H₅⁴⁺ as a centred square: a two-sided bound from Temple's inequality, with the next level bounded by Sturmians

An electron moves around these fixed nuclei, with positions (x, y, z) in bohr:
  1: charge 1 at (0, 0, 0)
  2: charge 1 at (1.6, 0, 0)
  3: charge 1 at (0, 1.6, 0)
  4: charge 1 at (−1.6, 0, 0)
  5: charge 1 at (0, −1.6, 0)
E is the ground-state energy. In atomic units, without the constant repulsion between the nuclei, H = −∇²/2 + V, where V is the sum over the nuclei of −(charge)/(distance from the nucleus). Write Δ for ∇².
A variational calculation with many Gaussians gives E ≈ −2.9296 (computed). It guides the search, but the proof does not rely on it. The task is to bound E from both sides, without a basis set. Proved bounds are rounded outwards at each step, and the window comes from the printed bounds.

Let E₁ be the next level among states that are even in x, y and z, as the lowest one is. On these states (H − E)(H − E₁) ≥ 0, as no level lies between. For a trial state with mean ⟨H⟩ < E₁ and variance σ² = ⟨H²⟩ − ⟨H⟩², that gives
  ⟨H⟩ − σ²/(E₁ − ⟨H⟩) ≤ E ≤ ⟨H⟩ (Temple's inequality).
E₁ may be replaced by a proved lower bound that is still above ⟨H⟩, but not by a variational estimate, which is too high. So first bound E₁ from below.

Let T = (k² − ∇²)/2. By the Birman–Schwinger principle, H has as many levels below −k²/2 as −kT⁻¹V has eigenvalues above k. For one nucleus of charge Z, that operator's eigenvalues are Z/n, and its eigenfunctions are the Sturmians of shell n, which are hydrogen-like orbitals that all have the exponent k. Keep the shells n ≤ N on each nucleus, and raise its other eigenvalues to Z/(N + 1). In the inner product ⟨f|T|g⟩, that gives
  −kT⁻¹V ≤ C + F,
where the number C is the sum of Z/(N + 1) over the nuclei, and F is the sum of Z(1/n − 1/(N + 1)) times the projection on each shell that is kept. F has finite rank, so its eigenvalues are those of a small matrix of the Sturmians' overlaps. These are polynomials times exponentials, such as (1 + kR) exp(−kR) for two 1s Sturmians a distance R apart. If C plus F's second largest eigenvalue on these states is at most k, then E₁ ≥ −k²/2. Each step tries one more shell on each group of nuclei, up to N = 3, and keeps the best if it gains enough. Here are the smallest such k, rounded up, as shells are added, where N is listed for the groups of nuclei {1} and {2, 3, 4, 5}:
  N | size of the matrix | C | k | F's two largest eigenvalues | −k²/2, rounded down
  1, 1 | 3 | 2.500 | 3 | 0.553, 0.492 | −4.50
  2, 1 | 4 | 2.333 | 2.84 | 0.694, 0.505 | −4.04
  1, 2 | 7 | 1.833 | 2.48 | 0.791, 0.643 | −3.08 (kept)
  2, 2 | 8 | 1.667 | 2.31 | 0.963, 0.636 | −2.67
  1, 3 | 15 | 1.500 | 2.23 | 1.095, 0.730 | −2.49 (kept)
  2, 3 | 16 | 1.333 | 2.06 | 1.339, 0.723 | −2.13 (kept)
  3, 3 | 19 | 1.250 | 2.02 | 1.446, 0.769 | −2.05 (kept)
At k = 2.02, the condition was verified in interval arithmetic, which proves E₁ ≥ −2.05.

Terms that are alike share a coefficient, and are written as sums:
  Σ is over all the nuclei
  Σ_A is over nucleus 1
  Σ_B is over nuclei 2, 3, 4 and 5
  Σ_K is over the pairs (1, 2), (1, 3), (1, 4) and (1, 5), 1.6 apart
  Σ_L is over the pairs (2, 3), (2, 5), (3, 4) and (4, 5), 2.3 apart
  Σ_T is over the triples (1, 2, 3), (1, 2, 5), (1, 3, 4) and (1, 4, 5)
Inside a sum, a, b and d are the electron's distances from the first, second and third nucleus. So |∇a| = 1 and Δa = 2/a, and c = ∇a·∇b is the cosine of the angle between the directions to the two nuclei. Also r² = x² + y² + z².

Now take ψ = P, with P a combination of Slater-like functions, so that Hψ = VP − ΔP/2. The variance is the mean square of Hψ/ψ − ⟨H⟩, the deviation of the local energy. The tables of regions show where that is large, but do not steer the search. Each round scans a fixed list of functions, with exponents and constants sized from the variational calculation, skipping any that are nearly combinations of those in use. Of the candidates that do not raise ⟨H⟩ too far, it keeps the one that gives the least σ². The others shown are sampled afterwards, favouring a low σ² or ⟨H⟩ but leaving out near-ties with the one kept. These rounds are only computed, and the last state is then treated rigorously.

Using the computed E, draw an exponent at random near 0.9√(−2E), and round it. Start with equal orbitals on all the nuclei, P = Σ(exp(−2.3a)).
Then ⟨H⟩ ≈ −2.38 and σ² ≈ 6.1. Temple's correction is about 6.1/0.33 ≈ 18.

Round 1. The variance comes from these regions:
  region | probability | share of σ² | mean deviation there
  within 0.5 of nucleus 1 | 8% | 13% | 0.8
  within 0.5 of nucleus 2, 3, 4 or 5 | 25% | 73% | 2.3
  elsewhere | 67% | 14% | −0.9
Some of the candidates have these Laplacians:
  f = Σ_L((a − b)² exp(−1.15a − 1.15b)), Δf = Σ_L((4(a − b)/a − 2.3(a − b)²/a − 4(a − b)/b − 2.3(a − b)²/b + 4(1 − c) + 2.645(1 + c)(a − b)²) exp(−1.15a − 1.15b)).
  f = Σ_K(exp(−1.15a − 1.15b)/(a + b)), Δf = Σ_K((−2.3/(a(a + b)) − 2.3/(b(a + b)) + 2.645(1 + c)/(a + b) − 2/(a(a + b)²) − 2/(b(a + b)²) + 4.6(1 + c)/(a + b)² + 4(1 + c)/(a + b)³) exp(−1.15a − 1.15b)).
  f = Σ_K(exp(−1.15a − 1.15b)), Δf = Σ_K((−2.3/a − 2.3/b + 2.645(1 + c)) exp(−1.15a − 1.15b)).
  f = Σ_K(exp(−2.3b)/(3 + a)), Δf = Σ_K((−4.6/(b(3 + a)) + 5.29/(3 + a) − 2/(a(3 + a)²) + 4.6c/(3 + a)² + 2/(3 + a)³) exp(−2.3b)).
  f = exp(−2.3√(3 + r²)), Δf = (5.29r²/(3 + r²) + 2.3r²/((3 + r²)√(3 + r²)) − 6.9/√(3 + r²)) exp(−2.3√(3 + r²)).
With the coefficients that minimize σ² for each of the 83 candidates, the results include:
  function | its coefficient | ⟨H⟩ | σ²
  Σ_L((a − b)² exp(−1.15a − 1.15b)) | −1.0 | −2.678 | 4.53
  Σ_K(exp(−1.15a − 1.15b)/(a + b)) | −45 | −2.678 | 1.86
  Σ_K(exp(−1.15a − 1.15b)) | −150 | −2.903 | 0.102
  Σ_K(exp(−2.3b)/(3 + a)) | −1.8 | −2.478 | 5.85
  exp(−2.3√(3 + r²)) | 130 | −2.912 | 0.186
  Σ_T(exp(−0.77a − 0.77b − 0.77d)) | 24 | −2.920 | 0.0463
Keep Σ_T(exp(−0.77a − 0.77b − 0.77d)). Rounded, P = Σ(exp(−2.3a)) + 24 Σ_T(exp(−0.77a − 0.77b − 0.77d)).
Then ⟨H⟩ ≈ −2.920 and σ² ≈ 0.046. Temple's correction is about 0.046/0.87 ≈ 0.053.

Round 2. The variance comes from these regions:
  region | probability | share of σ² | mean deviation there
  within 0.5 of nucleus 1 | 11% | 16% | −0.17
  within 0.5 of nucleus 2, 3, 4 or 5 | 7% | 19% | 0.16
  in between | 82% | 64% | 0.01
  over 2 from every nucleus | under 0.5% | 1% | −0.28
Some of the candidates have these Laplacians:
  f = z² exp(−2.3√(3 + r²))/(3 + r²), Δf = (2/(3 + r²) − 16.1z²/((3 + r²)√(3 + r²)) − 14z²/(3 + r²)² + 5.29r²z²/(3 + r²)² + 11.5r²z²/((3 + r²)²√(3 + r²)) + 8r²z²/(3 + r²)³) exp(−2.3√(3 + r²)).
  f = Σ_K(exp(−1.15a − 2.3b)), Δf = Σ_K((−2.3/a − 4.6/b + 1.3225(5 + 4c)) exp(−1.15a − 2.3b)).
  f = exp(−4√(3 + r²)), Δf = (16r²/(3 + r²) + 4r²/((3 + r²)√(3 + r²)) − 12/√(3 + r²)) exp(−4√(3 + r²)).
  f = Σ_K((a + b) exp(−1.15a − 1.15b)), Δf = Σ_K((2/a − 2.3(a + b)/a + 2/b − 2.3(a + b)/b − 4.6(1 + c) + 2.645(1 + c)(a + b)) exp(−1.15a − 1.15b)).
  f = Σ_L(exp(−3a − 3b)), Δf = Σ_L((−6/a − 6/b + 18 + 18c) exp(−3a − 3b)).
  f = Σ_L(exp(−2.3a − 1.15b) + exp(−1.15a − 2.3b)), Δf = Σ_L((−4.6/a − 2.3/b + 1.3225(5 + 4c)) exp(−2.3a − 1.15b) + (−2.3/a − 4.6/b + 1.3225(5 + 4c)) exp(−1.15a − 2.3b)).
With the coefficients that minimize σ² for each of the 82 candidates, the results include:
  function | its coefficient | ⟨H⟩ | σ²
  z² exp(−2.3√(3 + r²))/(3 + r²) | 140 | −2.9243 | 0.0328
  Σ_K(exp(−1.15a − 2.3b)) | −3.7 | −2.9257 | 0.0171
  exp(−4√(3 + r²)) | no gain (meaning under about 1%)
  Σ_K((a + b) exp(−1.15a − 1.15b)) | 2.5 | −2.9263 | 0.0197
  Σ_L(exp(−3a − 3b)) | −160 | −2.9248 | 0.0217
  Σ_L(exp(−2.3a − 1.15b) + exp(−1.15a − 2.3b)) | −4.0 | −2.9248 | 0.0179
Keep Σ_K(exp(−1.15a − 2.3b)). Rounded, P = Σ(exp(−2.3a)) + 13 Σ_T(exp(−0.77a − 0.77b − 0.77d)) − 3.7 Σ_K(exp(−1.15a − 2.3b)).
Then ⟨H⟩ ≈ −2.926 and σ² ≈ 0.017. Temple's correction is about 0.017/0.88 ≈ 0.019.

Round 3. The variance comes from these regions:
  region | probability | share of σ² | mean deviation there
  within 0.5 of nucleus 1 | 11% | 4% | −0.04
  within 0.5 of nucleus 2, 3, 4 or 5 | 6% | 16% | −0.05
  in between | 82% | 78% | 0.01
  over 2 from every nucleus | 1% | 2% | −0.24
Some of the candidates have these Laplacians:
  f = Σ_K((a + b)² exp(−1.15a − 1.15b)), Δf = Σ_K((4(a + b)/a − 2.3(a + b)²/a + 4(a + b)/b − 2.3(a + b)²/b + 4(1 + c) − 9.2(1 + c)(a + b) + 2.645(1 + c)(a + b)²) exp(−1.15a − 1.15b)).
  f = Σ_A(a exp(−2.3a)), Δf = Σ_A((2/a − 9.2 + 5.29a) exp(−2.3a)).
With the coefficients that minimize σ² for each of the 81 candidates, the results include:
  function | its coefficient | ⟨H⟩ | σ²
  z² exp(−2.3√(3 + r²))/(3 + r²) | 56 | −2.9282 | 0.00982
  Σ_K((a + b)² exp(−1.15a − 1.15b)) | 0.13 | −2.9272 | 0.0128
  Σ_K(exp(−2.3b)/(3 + a)) | no gain
  Σ_L(exp(−2.3a − 1.15b) + exp(−1.15a − 2.3b)) | −1.9 | −2.9259 | 0.0152
  Σ_A(a exp(−2.3a)) | 0.16 | −2.9259 | 0.0168
Keep z² exp(−2.3√(3 + r²))/(3 + r²). Rounded, P = Σ(exp(−2.3a)) + 13 Σ_T(exp(−0.77a − 0.77b − 0.77d)) − 3.5 Σ_K(exp(−1.15a − 2.3b)) + 60z² exp(−2.3√(3 + r²))/(3 + r²).
Then ⟨H⟩ ≈ −2.928 and σ² ≈ 0.0099. Temple's correction is about 0.0099/0.88 ≈ 0.011.

Round 4. The variance comes from these regions:
  region | probability | share of σ² | mean deviation there
  within 0.5 of nucleus 1 | 11% | 18% | −0.12
  within 0.5 of nucleus 2, 3, 4 or 5 | 6% | 28% | −0.05
  in between | 82% | 53% | 0.02
  over 2 from every nucleus | 1% | 1% | −0.02
Some of the candidates have these Laplacians:
  f = Σ_K(exp(−2.3b)/(1 + a)), Δf = Σ_K((−4.6/(b(1 + a)) + 5.29/(1 + a) − 2/(a(1 + a)²) + 4.6c/(1 + a)² + 2/(1 + a)³) exp(−2.3b)).
  f = Σ_L(exp(−2a − 2b)), Δf = Σ_L((−4/a − 4/b + 8 + 8c) exp(−2a − 2b)).
With the coefficients that minimize σ² for each of the 80 candidates, the results include:
  function | its coefficient | ⟨H⟩ | σ²
  Σ_L(exp(−2.3b)/(1 + a) + exp(−2.3a)/(1 + b)) | −0.41 | −2.9282 | 0.00845
  Σ_K(exp(−2.3b)/(1 + a)) | −0.80 | −2.9281 | 0.00869
  Σ_L(exp(−2a − 2b)) | −11 | −2.9287 | 0.00670
Keep Σ_L(exp(−2a − 2b)). Rounded, P = Σ(exp(−2.3a)) + 15 Σ_T(exp(−0.77a − 0.77b − 0.77d)) − 2.2 Σ_K(exp(−1.15a − 2.3b)) + 60z² exp(−2.3√(3 + r²))/(3 + r²) − 11 Σ_L(exp(−2a − 2b)).
Then ⟨H⟩ ≈ −2.9285 and σ² ≈ 0.0068. Temple's correction is about 0.0068/0.88 ≈ 0.0077.

Round 5. The variance comes from these regions:
  region | probability | share of σ² | mean deviation there
  within 0.5 of nucleus 1 | 11% | 17% | −0.08
  within 0.5 of nucleus 2, 3, 4 or 5 | 6% | 29% | −0.07
  in between | 82% | 53% | 0.02
  over 2 from every nucleus | 1% | 1% | −0.04
Some of the candidates have these Laplacians:
  f = Σ_K(b exp(−2.3a)), Δf = Σ_K((2/b − 4.6b/a + 5.29b − 4.6c) exp(−2.3a)).
  f = Σ_K(ab exp(−1.15a − 1.15b)), Δf = Σ_K((2a/b + 2b/a − 2.3a(2 + c) − 2.3b(2 + c) + 2c + 2.645ab(1 + c)) exp(−1.15a − 1.15b)).
  f = Σ_B(a² exp(−6a)), Δf = Σ_B((6 − 36a + 36a²) exp(−6a)).
  f = Σ_K((b² − a²) exp(−4b)), Δf = Σ_K((8a²/b − 24b − 16a² + 16ac + 16b²) exp(−4b)).
  f = Σ_K((b² − a²) exp(−6b)), Δf = Σ_K((12a²/b − 36b − 36a² + 24ac + 36b²) exp(−6b)).
  f = Σ_L((a + b)² exp(−1.15a − 1.15b)), Δf = Σ_L((4(a + b)/a − 2.3(a + b)²/a + 4(a + b)/b − 2.3(a + b)²/b + 4(1 + c) − 9.2(1 + c)(a + b) + 2.645(1 + c)(a + b)²) exp(−1.15a − 1.15b)).
With the coefficients that minimize σ² for each of the 79 candidates, the results include:
  function | its coefficient | ⟨H⟩ | σ²
  Σ_K(b exp(−2.3a)) | 0.025 | −2.9285 | 0.00633
  Σ_K(ab exp(−1.15a − 1.15b)) | no gain
  Σ_B(a² exp(−6a)) | 0.88 | −2.9287 | 0.00620
  Σ_K((b² − a²) exp(−4b)) | 0.046 | −2.9290 | 0.00428
  Σ_K((b² − a²) exp(−6b)) | 0.025 | −2.9288 | 0.00509
  Σ_L((a + b)² exp(−1.15a − 1.15b)) | 0.075 | −2.9291 | 0.00604
Keep Σ_K((b² − a²) exp(−4b)). Rounded, P = Σ(exp(−2.3a)) + 12 Σ_T(exp(−0.77a − 0.77b − 0.77d)) − 1.8 Σ_K(exp(−1.15a − 2.3b)) + 50z² exp(−2.3√(3 + r²))/(3 + r²) − 9 Σ_L(exp(−2a − 2b)) + 0.05 Σ_K((b² − a²) exp(−4b)).
Then ⟨H⟩ ≈ −2.9290 and σ² ≈ 0.0044. Temple's correction is about 0.0044/0.88 ≈ 0.0050.

Round 6. The variance comes from these regions:
  region | probability | share of σ² | mean deviation there
  within 0.5 of nucleus 1 | 11% | 34% | −0.04
  within 0.5 of nucleus 2, 3, 4 or 5 | 6% | 12% | within ±0.005
  in between | 82% | 53% | 0.01
  over 2 from every nucleus | 1% | 1% | −0.04
Some of the candidates have these Laplacians:
  f = exp(−2.3√(1 + r²)), Δf = (5.29r²/(1 + r²) + 2.3r²/((1 + r²)√(1 + r²)) − 6.9/√(1 + r²)) exp(−2.3√(1 + r²)).
  f = Σ_A(a² exp(−4a)), Δf = Σ_A((6 − 24a + 16a²) exp(−4a)).
  f = exp(−4√(1 + r²)), Δf = (16r²/(1 + r²) + 4r²/((1 + r²)√(1 + r²)) − 12/√(1 + r²)) exp(−4√(1 + r²)).
  f = Σ_B(a² exp(−2.3a)), Δf = Σ_B((6 − 13.8a + 5.29a²) exp(−2.3a)).
With the coefficients that minimize σ² for each of the 78 candidates, the results include:
  function | its coefficient | ⟨H⟩ | σ²
  exp(−2.3√(1 + r²)) | 3.0 | −2.92884 | 0.00296
  Σ_A(a² exp(−4a)) | 0.50 | −2.92898 | 0.00417
  Σ_K((b² − a²) exp(−6b)) | −0.019 | −2.92898 | 0.00410
  exp(−4√(1 + r²)) | 12 | −2.92879 | 0.00256
  Σ_K((a + b) exp(−1.15a − 1.15b)) | 0.75 | −2.92920 | 0.00248
  Σ_B(a² exp(−2.3a)) | 0.16 | −2.92932 | 0.00349
Keep Σ_K((a + b) exp(−1.15a − 1.15b)). Rounded, P = Σ(exp(−2.3a)) + 10 Σ_T(exp(−0.77a − 0.77b − 0.77d)) − 0.9 Σ_K(exp(−1.15a − 2.3b)) + 30z² exp(−2.3√(3 + r²))/(3 + r²) − 9 Σ_L(exp(−2a − 2b)) + 0.06 Σ_K((b² − a²) exp(−4b)) + 0.7 Σ_K((a + b) exp(−1.15a − 1.15b)).
Then ⟨H⟩ ≈ −2.9292 and σ² ≈ 0.0025. Temple's correction is about 0.0025/0.88 ≈ 0.0028.
One more round still finds a gain, but only six rounds were planned, so stop here.

For the last state kept, integration with interval arithmetic on boxes, with separate bounds at the nuclei and far away, gives −2.92930 ≤ ⟨H⟩ ≤ −2.92911 and σ² ≤ 0.00255. Temple's correction is at most 0.00255/0.879 ≤ 0.00291, which proves −2.93221 ≤ E ≤ −2.92911, a window of 0.0031.